Energy bounds for the spin-½ Heisenberg chain with period-doubling bonds

An infinite chain has spins Sₙ of length ½ (ħ = 1). A bond of type A adds Sₙ·Sₙ₊₁ to H, and one of type B adds −Sₙ·Sₙ₊₁. The letters are those of the infinite word that A → AB, B → AA generates. Bound the ground-state energy per site, e.

Bounds are rounded outwards (lower ones down, upper ones up). Gaps come from the printed bounds.

The word begins ABAAABABABAAABAAABAAABAB. The letter counts transform by [[1, 2], [1, 0]], with leading eigenvalue 2, so A and B have frequencies 2/3 and 1/3. Counting longer words in the substituted ones gives theirs likewise. Share each term equally among the windows of three spins that hold it. H is the sum of the windows' operators, so e is at least the mean of their lowest levels.

bonds | frequency | operator | lowest level
AA | 1/3 | 0.5 S₁·S₂ + 0.5 S₂·S₃ | −0.5
AB | 1/3 | 0.5 S₁·S₂ − 0.5 S₂·S₃ | −√3/4 ≈ −0.4330
BA | 1/3 | −0.5 S₁·S₂ + 0.5 S₂·S₃ | −√3/4 ≈ −0.4330

So e ≥ −0.4554.

On four spins equal shares give −0.4577. Shares may depend on the word, if they still add up along the chain. These optimized and rounded ones do better:

bonds | frequency | operator | lowest level
AAA | 1/6 | 0.3 S₁·S₂ + 0.4 S₂·S₃ + 0.3 S₃·S₄ | −(5 + 2√7)/20 ≈ −0.51458
AAB | 1/6 | 0.3 S₁·S₂ + 0.7 S₂·S₃ − 0.5 S₃·S₄ | −0.62223
ABA | 1/3 | 0 | 0
BAA | 1/6 | −0.5 S₁·S₂ + 0.7 S₂·S₃ + 0.3 S₃·S₄ | −0.62223
BAB | 1/6 | −0.5 S₁·S₂ + S₂·S₃ − 0.5 S₃·S₄ | −√3/2 ≈ −0.86603

So e ≥ −0.4376.

On five spins equal shares give −0.4400. These optimized and rounded ones do better:

bonds | frequency | operator | lowest level
AAAB | 1/6 | 0.1 S₁·S₂ + 0.4 S₂·S₃ + 0.6 S₃·S₄ − 0.3 S₄·S₅ | −0.6116
AABA | 1/6 | 0.1 S₁·S₂ + 0.2 S₂·S₃ − 0.2 S₃·S₄ + 0.1 S₄·S₅ | −0.2566
ABAA | 1/6 | 0.1 S₁·S₂ − 0.2 S₂·S₃ + 0.2 S₃·S₄ + 0.1 S₄·S₅ | −0.2566
ABAB | 1/6 | 0.1 S₁·S₂ − 0.3 S₂·S₃ + 0.4 S₃·S₄ − 0.2 S₄·S₅ | −0.4168
BAAA | 1/6 | −0.3 S₁·S₂ + 0.6 S₂·S₃ + 0.4 S₃·S₄ + 0.1 S₄·S₅ | −0.6116
BABA | 1/6 | −0.2 S₁·S₂ + 0.4 S₂·S₃ − 0.3 S₃·S₄ + 0.1 S₄·S₅ | −0.4168

So e ≥ −0.4284.

From above, cut the chain into blocks in symmetrized ground states, so that cut bonds average to zero. For example, open blocks have ground energies −0.750 for A, −0.250 for B, −1.616 for AAA, −1.202 for AAB, −1.573 for ABA and −1.073 for BAB. Optimized cuts give e ≤ −0.37499 for blocks of up to 2 spins, −0.400 for 4, −0.405 for 6, −0.410 for 8, −0.411 for 10, −0.4137 for 12 and −0.4142 for 14. With up to six, the main blocks are AAABA (38% of the spins), ABAAA (38%) and AAA (16%). After 10 substitutions A and B become blocks of 1024 and 1024 spins that tile the chain with the frequencies of A and B. On them, matrix-product states of bond dimension 16 have energies of at most −430.40 and −430.40, so the mean energy over the mean length gives e ≤ −0.4203.

In the optimized lower bounds below, each window may pass to the next any operator on their common spins, which can beat the shares printed above. A gap is the distance to −0.4203, as a fraction of |e| ≈ 0.4203.

spins | words | equal shares | gap | optimized | gap | time
3 | 3 | −0.4554 | 8.4% | −0.4554 | 8.4% | 0.07 s
4 | 5 | −0.4577 | 8.9% | −0.4375 | 4.1% | 0.2 s
5 | 6 | −0.4400 | 4.7% | −0.4270 | 1.6% | 0.3 s
6 | 8 | −0.441 | 4.9% | −0.4255 | 1.2% | 0.5 s
7 | 10 | −0.434 | 3.3% | −0.4221 | 0.43% | 1 s
8 | 11 | −0.433 | 3.0% | −0.4217 | 0.33% | 4 s

Hence −0.4217 ≤ e ≤ −0.4203. The lower bound comes from the optimized windows of eight spins in this table, by a separate certificate that is not printed.